Temple's inequality by Wick ordering in two dimensions

(a) A particle in two dimensions has H = −∇² + V with V = y⁴/5 + xy²/2 + x² (ħ²/2m = 1). E₀ is its lowest energy. Enclose E₀ from the mean and variance of H in a Gaussian.
(b) As in (a), with V = y⁴/5 + xy²/2 + x² + y².
(c) As in (a), with V = y⁴/5 + xy²/2 + x² + 4y².

Bounds are rounded outwards (lower ones down, upper ones up), and energy variances are rounded up. Gaps and percentages come from the rounded numbers as printed.

(a) The ground state is unchanged by every reversal of coordinates that keeps V; let E₁ be the next such level. With V₀ = 9x²/16 + y²/4,
  V − V₀ = (1/5)(y² + 5x/4 − 5/8)² + (1/8)(x + 5/4)² − 35/128
V₀'s first such excited state is the one that grows as x times its Gaussian, at 3/4 + 1/2 + 3/2 = 11/4, so E₁ ≥ 11/4 − 35/128 > 12/5 = ρ. If E₁ ≥ ρ, then (H − E₀)(H − ρ) ≥ 0, so a state of mean energy η < ρ and variance σ² gives Temple's bounds η − σ²/(ρ − η) ≤ E₀ ≤ η.

If a Gaussian φ² gives x the variance α, the Wick powers :x²: = x² − α, :x³: = x³ − 3αx and :x⁴: = x⁴ − 6αx² + 3α² are orthogonal, with ⟨(:xⁿ:)²⟩ = n!αⁿ. Mixed powers are their products. In them, the constant term of Hφ/φ is η and the rest gives σ².

Take φ = e^(−x²/2 − y²/2), with variances (1/2, 1/2). Then
  Hφ/φ = y⁴/5 + xy²/2 − y² + 2
    = (1/5):y⁴: + (1/2):xy²: − (2/5):y²: + (1/4):x: + 33/20
  σ² = (1/5)²(3/2) + (1/2)²(1/4) + (2/5)²(1/2) + (1/4)²(1/2) ≤ 0.234
with 34% of that from :y²:. So η = 33/20 and E₀ ≥ 33/20 − 0.234/(12/5 − 33/20) = 669/500 > 1.33.

So 1.33 ≤ E₀ ≤ 1.65, a gap of 20% of the zero-point energy. Numerically (uncertified) E₀ ≈ 1.579. On the same scale the lower bound misses it by 16%, and the upper by 4.5%.

(b) With V₀ = 16x²/25 + y²,
  V − V₀ = (1/5)(y² + 5x/4)² + 19x²/400
V₀'s first such excited state is the one that grows as x times its Gaussian, at 4/5 + 1 + 8/5 = 17/5, so E₁ ≥ 17/5 = ρ.

Take φ = e^(−x²/2 − y²/2), with variances (1/2, 1/2). Then
  Hφ/φ = y⁴/5 + xy²/2 + 2
    = (1/5):y⁴: + (1/2):xy²: + (3/5):y²: + (1/4):x: + 43/20
  σ² = (1/5)²(3/2) + (1/2)²(1/4) + (3/5)²(1/2) + (1/4)²(1/2) ≤ 0.334
with 54% of that from :y²:. So η = 43/20 and E₀ ≥ 43/20 − 0.334/(17/5 − 43/20) = 4707/2500 > 1.882.

Take φ = e^(−x²/2 − 2y²/3), with variances (1/2, 3/8). Then
  Hφ/φ = y⁴/5 + xy²/2 − 7y²/9 + 7/3
    = (1/5):y⁴: + (1/2):xy²: − (59/180):y²: + (3/16):x: + 2041/960
  σ² = (1/5)²(243/512) + (1/2)²(9/64) + (59/180)²(9/32) + (3/16)²(1/2) ≤ 0.102
with 34% of that from :xy²:. So η = 2041/960 and E₀ ≥ 2041/960 − 0.102/(17/5 − 2041/960) > 2.045.

So 2.045 ≤ E₀ ≤ 2.127, a gap of 3.9% of the zero-point energy. Numerically (uncertified) E₀ ≈ 2.1016. On the same scale the lower bounds 1.882 and 2.045 miss it by 10% and 2.7%, and the upper bounds 2.150 and 2.127 by 2.3% and 1.2%.

(c) With V₀ = 16x²/25 + 4y²,
  V − V₀ = (1/5)(y² + 5x/4)² + 19x²/400
V₀'s first such excited state is the one that grows as x times its Gaussian, at 4/5 + 2 + 8/5 = 22/5, so E₁ ≥ 22/5 = ρ.

Take φ = e^(−x²/2 − y²), with variances (1/2, 1/4). Then
  Hφ/φ = y⁴/5 + xy²/2 + 3
    = (1/5):y⁴: + (1/2):xy²: + (3/10):y²: + (1/8):x: + 243/80
  σ² = (1/5)²(3/32) + (1/2)²(1/16) + (3/10)²(1/8) + (1/8)²(1/2) ≤ 0.0385
with 41% of that from :xy²:. So η = 243/80 and E₀ ≥ 243/80 − 0.0385/(22/5 − 243/80) > 3.0092.

Take φ = e^(−x²/2 − 21y²/20), with variances (1/2, 5/21). Then
  Hφ/φ = y⁴/5 + xy²/2 − 41y²/100 + 31/10
    = (1/5):y⁴: + (1/2):xy²: − (87/700):y²: + (5/42):x: + 8927/2940
  σ² = (1/5)²(5000/64827) + (1/2)²(25/441) + (87/700)²(50/441) + (5/42)²(1/2) ≤ 0.0261
with 54% of that from :xy²:. So η = 8927/2940 and E₀ ≥ 8927/2940 − 0.0261/(22/5 − 8927/2940) > 3.0172.

So 3.0172 ≤ E₀ ≤ 3.0364, a gap of 0.63% of the zero-point energy. Numerically (uncertified) E₀ ≈ 3.03095. On the same scale the lower bounds 3.0092 and 3.0172 miss it by 0.72% and 0.45%, and the upper bounds 3.0375 and 3.0364 by 0.22% and 0.18%.